The vertical singlet–triplet gap of 1,4-dihydropyrrolo[3,2-b]pyrrole, by partitioning

1,4-Dihydropyrrolo[3,2-b]pyrrole, C₆H₆N₂, has the SMILES c1cc2[nH]ccc2[nH]1, whose order numbers its heavy atoms. It is held planar, with these (y, z) in Å and their images under (y, z) → (−y, −z): C1 (−0.04, −2.13), C2 (1.12, −1.38), C3 (0.70, −0.02), N4 (1.14, 1.29). Hydrogens lie on the outer bisectors, with C–H = 1.09 Å and N–H = 1.01 Å. Ĥ is the Coulomb Hamiltonian of 10 π electrons (46 more are frozen) in 8 orbitals: π₁² π₂² π₃² π₄² π₅² of Hartree–Fock (RHF) in cc-pVDZ, and the 3 virtual π combinations closest to the STO-3G space. Its rounded integrals define a finite-basis problem, not the continuum one. Energies are in mEh, with totals counted from E(RHF) = −339.580 Eh. The Fock levels are π₁ −586 (20% each on N4 and N8), π₂ −509 (34% each on N4 and N8), π₃ −366 (26% each on C2 and C6), π₄ −299 (24% each on N4 and N8), π₅ −250 (25% each on C1 and C5), π₆ 263 (26% each on C1 and C5), π₇ 365 (20% each on C2 and C6) and π₈ 408 (33% each on C3 and C7). Percentages are uncertified weights of orbitals on atoms and, below, of vectors in excitations i → a of the RHF determinant (only the largest are listed). The active orbitals are then relaxed to minimize the mean energy of the two states below (CASSCF), and keep their names.

Bound G = E(triplet) − E(singlet) between the lowest states of each spin in these orbitals (labels in C₂h), from growing sets of perturbatively selected configurations. Bounds are rounded outwards. Widths are taken from the printed bounds; other table entries, intermediate steps and diagnostics use unrounded values.

As an exception, the bounds on G come from the printed bounds on the two energies. The Ritz bound U is rounded up.

Each set starts from the heaviest configuration in its spin's lowest state, as found by an untimed diagonalization. The kept configurations give a Ritz bound U, with residual r. Replacing Ĥ's block among the others by anything smaller gives a lower bound, as a small Schur complement. Two choices are a flat floor q, and a scaled diagonal U + κ(D − U), with D each configuration's mean energy. The best q and κ are found from that whole block, and proved by Cholesky factorizations. For small r, the scaled bound is usually about U − e₂/κ, where e₂ = Σr²/(D − U) is the second-order correction.

The singlet (600 ¹Ag states) starts from RHF's occupations. Its largest second-order terms are 9.21 (π₄ π₅ → π₆ π₈), 7.79 (π₅² → π₆²) and 6.13 (π₃ π₅ → π₆ π₇). With a residual norm of 236.69 and q = 177, the flat bound is 89.56 − √(87.44² + 236.69²) ≈ −162.8.
kept | ms | U | ‖r‖ | q | flat bound | e₂ | κ | scaled bound | state that limits κ
1 | 64 | 2.2 | 237 | 177 | −162.8 | 70.3 | 0.31 | −139.8 | 22% π₅² → π₆²
6 | 64 | −23.8 | 206 | 245 | −137.8 | 45.3 | 0.43 | −112.1 | 17% π₄ → π₇
16 | 60 | −42.7 | 166 | 263 | −120.6 | 26.2 | 0.47 | −95.9 | 18% π₄ → π₇
51 | 58 | −66.8 | 81.7 | 299 | −87.6 | 4.70 | 0.55 | −76.0 | 12% π₄² → π₆ π₈
125 | 76 | −70.8 | 45.9 | 375 | −76.4 | 1.25 | 0.63 | −73.1 | 5.5% π₂ π₃ π₄ → π₆² π₇
271 | 150 | −72.00 | 23.2 | 494 | −73.08 | 0.286 | 0.71 | −72.44 | 6.2% π₂² π₃ → π₆ π₇²
With 125 kept, the scaled bound is 0.79 under the uncertified −72.307, and the flat one 4.1. Plain U − e₂ is no bound: with 1 kept it gives −68.1, above that −72.307.

The triplet (768 ³Bu states) starts from π₅ → π₆. Left outside is a state that is 72% π₄ → π₆, too low for a useful κ. With a residual norm of 222.70 and q = 129, the flat bound is 143.68 − √(14.68² + 222.70²) ≈ −79.6.
kept | ms | U | ‖r‖ | q | flat bound | e₂ | κ | scaled bound | state that limits κ
1 | 69 | 158.4 | 223 | 129 | −79.6 | – | – | – | 72% π₄ → π₆
5 | 110 | 130.0 | 209 | 143 | −77.3 | 59.8 | 0.06 | −60.6 | 70% π₄ → π₆
24 | 110 | 107.5 | 186 | 235 | −38.5 | 39.0 | 0.36 | 15.7 | 44% π₅ → π₈
61 | 99 | 80.7 | 122 | 258 | 6.0 | 13.4 | 0.49 | 52.3 | 51% π₅ → π₈
152 | 110 | 69.3 | 67.5 | 292 | 43.3 | 3.25 | 0.62 | 63.5 | 20% π₃ π₄ → π₇²
346 | 220 | 66.20 | 29.9 | 298 | 61.17 | 0.553 | 0.70 | 65.36 | 7.1% π₂² π₄ → π₆ π₇²
With 152 kept, the scaled bound is 2.1 under the uncertified 65.607, and the flat one 22. Plain U − e₂ is no bound: with 5 kept it gives 70.2, above that 65.607. Ignoring the signs outside the kept 152, as Gershgorin's discs do, would cut κ from 0.62 to −0.64.

Factorizations show that no other symmetry of either spin in this space falls below its bound. Row by row, with the better lower bound, G lies in [−81.8, 298.2], [−36.8, 242.1], [58.4, 203.4], [119.1, 156.7], [134.3, 142.4] and [137.36, 138.64]. The last is [3.737, 3.773] eV, with a width of 0.93% of the uncertified |G| = 137.9 mEh. In this space the singlet is lower, as row 3 is the first to show.